Free energy of the spin-½ XYZ model on the medial trellis lattice with two types of bond at T = 12

The infinite medial trellis lattice has sites A to E in each cell (x,y). With a bare letter meaning cell 0, the bonds of type 1 are the translates of A–B, A–B(1,0), B–C, B–C(−1,0), D–E and D–E(−1,0); those of type 2 are the translates of A–D(1,−1), A–E(0,−1), C–D and C–E. Each site has Pauli matrices X, Y, Z, and H is the sum of −XᵢXⱼ − 2 YᵢYⱼ − 3 ZᵢZⱼ over bonds of type 1 and −(1/2) XᵢXⱼ − YᵢYⱼ − (3/2) ZᵢZⱼ over bonds of type 2. Bound f = −T ln tr e^(−H/T) per site.

Bounds are rounded outwards (lower ones down, upper ones up). Gaps and their scale Δ come from the printed numbers, and Δ is rounded up.

Cover the lattice with copies of a tile of N sites. The product of their Gibbs states gives Nf ≤ −T ln tr e^(−H_tile/T) + ⟨cut bonds⟩ (Gibbs–Bogoliubov). For a lower bound, put bonds related by H's symmetries in one class, and divide each coupling in the tile by the share of its class that the tiles keep. H is then the mean of that tiling's symmetric images, and as f is concave in H, Nf is at least the scaled tile's free energy.

The tile 1 = A, 2 = B, 3 = C, 4 = D, 5 = E has the trace 2e^(1.05) + 2e^(0.72) + 2e^(0.62) + 2e^(0.52) + 2e^(0.46) + … ≈ 37.605, and the cut bonds average zero, so f ≤ −8.7051. Scaling 1–2, 2–3, 3–4, 3–5, 4–5 by 2 makes the trace 2e^(2.09) + 2e^(1.44) + 2e^(1.24) + 2e^(1.05) + 2e^(0.92) + … ≈ 58.181, so f ≥ −9.7526.

These are the bounds from the tiles found to keep the most squared coupling, with times that leave out that search.
N | bonds kept | f ≥ | f ≤ | time
5 | 5 of 10 | −9.7526 | −8.7051 | 0.01 s
10 | 13 of 20 | −9.4059 | −8.8655 | 0.6 s

Now order the sites by y, then x, then letter. Give each a shield, a few earlier sites, and let h be its bonds to earlier sites. By strong subadditivity, f is at least the mean over sites of ⟨h⟩ − T[S(site and shield) − S(shield)]. Each term alone is at least −T ln λmax(R), where R is e^(−h/T) traced over the site.
A has the earlier neighbours D(1,−1), E(0,−1), and R has eigenvalues 2.000, 2.033, 2.068, 2.089. Its shield then grows by A(−1,0), C(−1,0).
B has the earlier neighbours A, C(−1,0), A(−1,0), and R has eigenvalues 2.092 (×4), 2.268 (×2), 2.685 (×2). Its shield then grows by E(−1,0).
C has the earlier neighbour B, and R = 2.092. Its shield then grows by A, E(−1,0), D(2,−1).
D has the earlier neighbours C, E(−1,0), and R has eigenvalues 2.022, 2.086, 2.157, 2.199. Its shield then grows by D(−1,0), E(−2,0).
E has the earlier neighbours D, C, and R has eigenvalues 2.022, 2.086, 2.157, 2.199. Its shield then grows by A, E(−1,0).
So −(12/5) ln(2.089 × 2.685 × 2.092 × 2.199 × 2.199) gives f ≥ −9.70. The Markov entropy decomposition instead minimizes that mean over density matrices that agree wherever their images under H's symmetries overlap, with shields grown to k sites. Its gap to the best tiling's f ≤ −8.8655 is given relative to Δ = 0.796, the most that the best lower bound lets f lie below −T ln 2.
k | unknown averages | f ≥ | gap/Δ | time
1 | 42 | −9.3681 | 63% | 0.3 s
2 | 42 | −9.2485 | 48% | 0.2 s
3 | 135 | −9.1973 | 42% | 0.4 s
4 | 564 | −9.1131 | 31% | 1 s

These are some uncertified averages in the density matrices that attain those bounds.
average | k = 1 | k = 2 | k = 4
⟨XX⟩ on A, B | 0.017 | 0.030 | 0.037
⟨YY⟩ on A, B | 0.156 | 0.163 | 0.137
⟨ZZ⟩ on A, B | 0.409 | 0.326 | 0.262
⟨XX⟩ on D, E | 0.038 | 0.038 | 0.039
⟨YY⟩ on D, E | 0.146 | 0.146 | 0.141
⟨ZZ⟩ on D, E | 0.262 | 0.262 | 0.247
⟨XX⟩ on A, D(1,−1) | 0.029 | 0.029 | 0.028
⟨YY⟩ on A, D(1,−1) | 0.098 | 0.098 | 0.082
⟨ZZ⟩ on A, D(1,−1) | 0.196 | 0.196 | 0.167

With translations as the only lattice symmetry, k = 3 gives −9.2335. For comparison, the high-temperature series −T ln 2 − (49/5)T⁻¹ + (21/5)T⁻² + (4747/120)T⁻³ is no bound. It is set beside the bounds on f here.
T | k = 3 ≥ | tiles ≤ | series
48 | −33.496 | −33.415 | −33.473
24 | −17.081 | −16.919 | −17.034
12 | −9.198 | −8.865 | −9.082
6 | −5.861 | −5.170 | −5.492
3 | −4.970 | −3.797 | −3.414